Consistent marginals for a spin-(1, ½, 1) Heisenberg strip with three sites, one square and two pentagons per cell

Each cell n ∈ ℤ has spins aₙ, bₙ and cₙ of lengths 1, ½ and 1 (ħ = 1), and

H = Σₙ [aₙ·bₙ + bₙ·cₙ + aₙ·bₙ₊₁ + bₙ·cₙ₊₁ + cₙ·aₙ₊₁].

Bound the ground-state energy per cell, e, by requiring a cluster's density matrix to look translation invariant.

Gaps and percentages come from the printed, rounded numbers, unless stated otherwise.

On the consecutive sites a₁, b₁, c₁, a₂, b₂, c₂, a₃ (written a₁…a₃), sharing each term equally among its copies gives

K = (1/2) (a₁·b₁ + a₂·b₂ + b₁·c₁ + b₂·c₂ + c₁·a₂ + c₂·a₃) + a₁·b₂ + b₁·c₂,

whose translates add up to H. The lowest sectors of K begin at −4.1962 for total spin 0 (21 multiplets), −3.982 for 1 (51) and −3.567 for 2 (55). So e ≥ −4.197 (bounds are verified and rounded outwards). Averaged over translations, the true state has the same reduced density matrix (marginal) on a₁…a₂ and a₂…a₃, and minimizing ⟨K⟩ under that condition raises the bound to −3.936. To see what matters, each row below requires one more operator to have the same mean on all its copies in the cluster. Each was picked for its gain and simplicity, from up to 13 tried at that step.

operator | copies' means in the previous optimal density matrix | e ≥ | part of the full gain so far | lost if only this row is dropped (from unrounded values)
(aₙ·bₙ)(cₙ·aₙ₊₁) | 1.30, 0.21 | −4.065 | 51% | 23%
cₙ·aₙ₊₁ | −1.86, −1.51 | −4.031 | 64% | 24%
aₙ·aₙ₊₁ | 0.54, −0.09 | −4.012 | 71% | 5%
bₙ·cₙ | −0.42, −0.25 | −3.989 | 80% | 12%
bₙ·aₙ₊₁ | 0.14, 0.26 | −3.958 | 92% | 7%
{cₙ·aₙ, aₙ·aₙ₊₁} (anticommutator) | −1.89, −2.16 | −3.952 | 94% | 2%
{bₙ·aₙ₊₁, aₙ₊₁·cₙ} (anticommutator) | −0.595, −0.542 | −3.949 | 95% | 0.9%

The multipliers of these conditions add terms that cancel between translates. Rounded, they give the certificate

K′ = 0.5 a₁·b₁ + 0.5 a₂·b₂ + 0.12 b₁·c₁ + 0.88 b₂·c₂ + a₁·b₂ + b₁·c₂ + 0.1 c₁·a₂ + 0.9 c₂·a₃ + 0.18 (a₁·b₁)(c₁·a₂) − 0.18 (a₂·b₂)(c₂·a₃) + 0.1 a₁·a₂ − 0.1 a₂·a₃ − 0.6 b₁·a₂ + 0.6 b₂·a₃ + 0.06 {c₁·a₁, a₁·a₂} − 0.06 {c₂·a₂, a₂·a₃} − 0.1 {b₁·a₂, a₂·c₁} + 0.1 {b₂·a₃, a₃·c₂}.

The lowest sectors of K′ begin at −3.953 for total spin 0, −3.947 for 1 and −3.930 for 2. So e ≥ −3.953. The last row's −3.949 uses the multipliers before rounding, and the full −3.936 uses all the conditions, in separate certificates.

Matrix-product states of bond dimension χ give e ≤ −2.997 (χ = 2), −3.127 (χ = 4), −3.291 (χ = 8), −3.402 (χ = 16) and −3.446 (χ = 32). The best product state found has −2.575, so the correlation energy is about 0.871. The table's three lower bounds impose no condition, equal means for the terms of H, and equal marginals. The gap from the third to −3.446 is given relative to the correlation energy.

best cluster tried of each length | states | no condition | terms of H | marginals | gap | time
a₁…c₂ | 324 | −4.401 | −4.309 | −4.309 | 99% | 0.5 s
a₁…a₃ | 972 | −4.197 | −4.033 | −3.936 | 56% | 0.3 s
a₁…b₃ | 1944 | −4.064 | −3.954 | −3.849 | 46% | 0.7 s
a₁…c₃ | 5832 | −3.830 | −3.741 | −3.679 | 27% | 7 s

Hence −3.679 ≤ e ≤ −3.446. The lower bound comes from the marginals on a₁…c₃, by a separate certificate that is not printed. On a₁…c₃, operators outside H close 21% of the gap left at −3.741.

uncertified mean (a selection) | optimum on 7 spins | on 9 | trial state
aₙ·bₙ | −0.384 | −0.358 | −0.380
bₙ·cₙ | −0.303 | −0.358 | −0.380
aₙ·bₙ₊₁ | −0.841 | −0.643 | −0.555
bₙ·cₙ₊₁ | −0.792 | −0.643 | −0.555
cₙ·aₙ₊₁ | −1.616 | −1.676 | −1.576
(aₙ·bₙ)(cₙ·aₙ₊₁) | 0.630 | 0.621 | 0.619
aₙ·aₙ₊₁ | 0.363 | 0.299 | 0.272
bₙ·aₙ₊₁ | 0.189 | 0.227 | 0.213

The optimum has entropy 2.36 bits on a₁…a₃ but 3.59 on a₁…a₂, a drop that no translation-invariant state can have. On a₁…c₃ the drop is 1.2 bits.